Casimir bounds for Fe₁₄ as a ring of 14

Sites 1, 3, 5, 7, 9, 11, 13 are Fe³⁺ (s = 5/2); sites 2, 4, 6, 8, 10, 12, 14 are Fe²⁺ (s = 2). H = Σ J Sᵢ·Sⱼ over 14 bonds (model values, cm⁻¹):
J = 10 on 1–2, 1–14, 2–3, 3–4, 4–5, 5–6, 6–7, 7–8, 8–9, 9–10, 10–11, 11–12, 12–13, 13–14
Bound E₀, the lowest of its 2.2×10¹⁰ energies, by splitting H into solvable pieces.

Bounds, including those in the coupled state's steps, are rounded outwards (lower ones down, upper ones up). Gaps, the slack and its shares come from the printed numbers.

If H is a sum of pieces, E₀ is at least the sum of their lowest eigenvalues. S(A) sums the spins on the sites A, so S(A)² = Σ s(s+1) + 2Σ Sᵢ·Sⱼ. Two such spins of sizes a and b, coupled to c (written a ⊗ b → c), have S(A)·S(B) = [c(c+1) − a(a+1) − b(b+1)]/2. Images are under the 14 symmetries generated by (2 14)(3 13)(4 12)(5 11)(6 10)(7 9) and (1 3)(4 14)(5 13)(6 12)(7 11)(8 10).

Minimizing each bond, E₀ ≥ −14×10×2×(5/2 + 1) = −980. That would need S₂·S(1,3) = −2×7 = −14, below its minimum −12.

A star is a site with some of its neighbours. A linear program shares the couplings among stars:
  10 S₂·S(1,3) ≥ −10×2×(5 + 1) = −120 [7 images]
So E₀ ≥ −7×120 = −840.

Any state's mean energy bounds E₀ from above. A collinear state with 2, 4, 6, 8, 10, 12, 14 down satisfies every bond and gives −14×50 = −700. In a coupled state Sᵢ acts as gᵢS(A) (projection theorem), with g = 1 at first. Joining A to B adds the energy K times the product S(A)·S(B), where K = Σ J gᵢgⱼ over the bonds between them:
  Align S(1,3) to 5: g = 1/2.
  Align S(8,14) to 4: g = 1/2.
  Align S(9,11) to 5: g = 1/2.
  S(1,3) with S₂, 5 ⊗ 2 → 3: product (12 − 30 − 6)/2 = −12, K = 2×10×(1/2) = 10, energy −120; g scales by (30 − 12)/12 = 3/2 and −1/2.
  S(1,2,3) with S₅, 3 ⊗ 5/2 → 11/2: product (35.75 − 12 − 8.75)/2 = 7.5, K = 0, energy 0; g scales by (12 + 7.5)/35.75 = 6/11 and 5/11.
  S(9,11) with S₁₀, 5 ⊗ 2 → 3: product (12 − 30 − 6)/2 = −12, K = 2×10×(1/2) = 10, energy −120; g scales by (30 − 12)/12 = 3/2 and −1/2.
  S(1,2,3,5) with S₄, 11/2 ⊗ 2 → 7/2: product (15.75 − 35.75 − 6)/2 = −13, K = 10×(9/22) + 10×(5/11) = 95/11, energy −1235/11; g scales by (35.75 − 13)/15.75 = 13/9 and −4/9.
  S(1…5) with S₇, 7/2 ⊗ 5/2 → 6: product (42 − 15.75 − 8.75)/2 = 8.75, K = 0, energy 0; g scales by (15.75 + 8.75)/42 = 7/12 and 5/12.
  S(9,10,11) with S₁₃, 3 ⊗ 5/2 → 11/2: product (35.75 − 12 − 8.75)/2 = 7.5, K = 0, energy 0; g scales by (12 + 7.5)/35.75 = 6/11 and 5/11.
  S(1…5,7) with S₆, 6 ⊗ 2 → 4: product (20 − 42 − 6)/2 = −14, K = 10×(455/1188) + 10×(5/12) = 2375/297, energy < −111.952; g scales by (42 − 14)/20 = 7/5 and −2/5.
  S(9,10,11,13) with S₁₂, 11/2 ⊗ 2 → 7/2: product (15.75 − 35.75 − 6)/2 = −13, K = 10×(9/22) + 10×(5/11) = 95/11, energy −1235/11; g scales by (35.75 − 13)/15.75 = 13/9 and −4/9.
  S(1…7) with S(9…13), 4 ⊗ 7/2 → 15/2: product (63.75 − 20 − 15.75)/2 = 14, K = 0, energy 0; g scales by (20 + 14)/63.75 = 8/15 and 7/15.
  S(1…7,9…13) with S(8,14), 15/2 ⊗ 4 → 7/2: product (15.75 − 63.75 − 20)/2 = −34, K = 10×(637/2475)×(1/2) + 10×(14/45)×(1/2) + 10×(91/330)×(1/2) + 10×(91/297)×(1/2) > 5.75319, energy < −195.608.
So E₀ ≤ −2×120 − 2×1235/11 − 111.952 − 195.608 < −772.10, with S = 7/2.

method | certified E₀ | relative gap to −814.69
14 bonds | ≥ −980.00 | 20%
+ 14 stars | ≥ −840.00 | 3.1%
+ mixtures of S(A)², S(B)², S(A)·S(B) on pairs, ≤ 6 connected sites, stars or bicliques (<0.1 s) | ≥ −840.00 | 3.1%
SDP, ⟨O†O⟩ ≥ 0 for O linear in the spins (10 moments, <0.1 s) | ≥ −1014.40 | 25%
SDP, O quadratic (344 moments, 0.3 s) | ≥ −817.71 | 0.37%
collinear | ≤ −700.00 | 14%
coupled | ≤ −772.10 | 5.2%
matrix-product state (80 multiplets kept, S = 7/2, 3 s) | ≤ −814.69 | 0

Uncertified ⟨Sᵢ·Sⱼ⟩, averaged over images, in the matrix-product state (coupled state in brackets): −5.82 (−5.52) on 1–2. The last split's slack, −814.69 + 840 = 25.31, divides among its pieces by how far their means in that state (from unrounded correlations) exceed their minima:
piece | mean | minimum | share with images
10 S₂·S(1,3) | −116.38 | −120 | 100%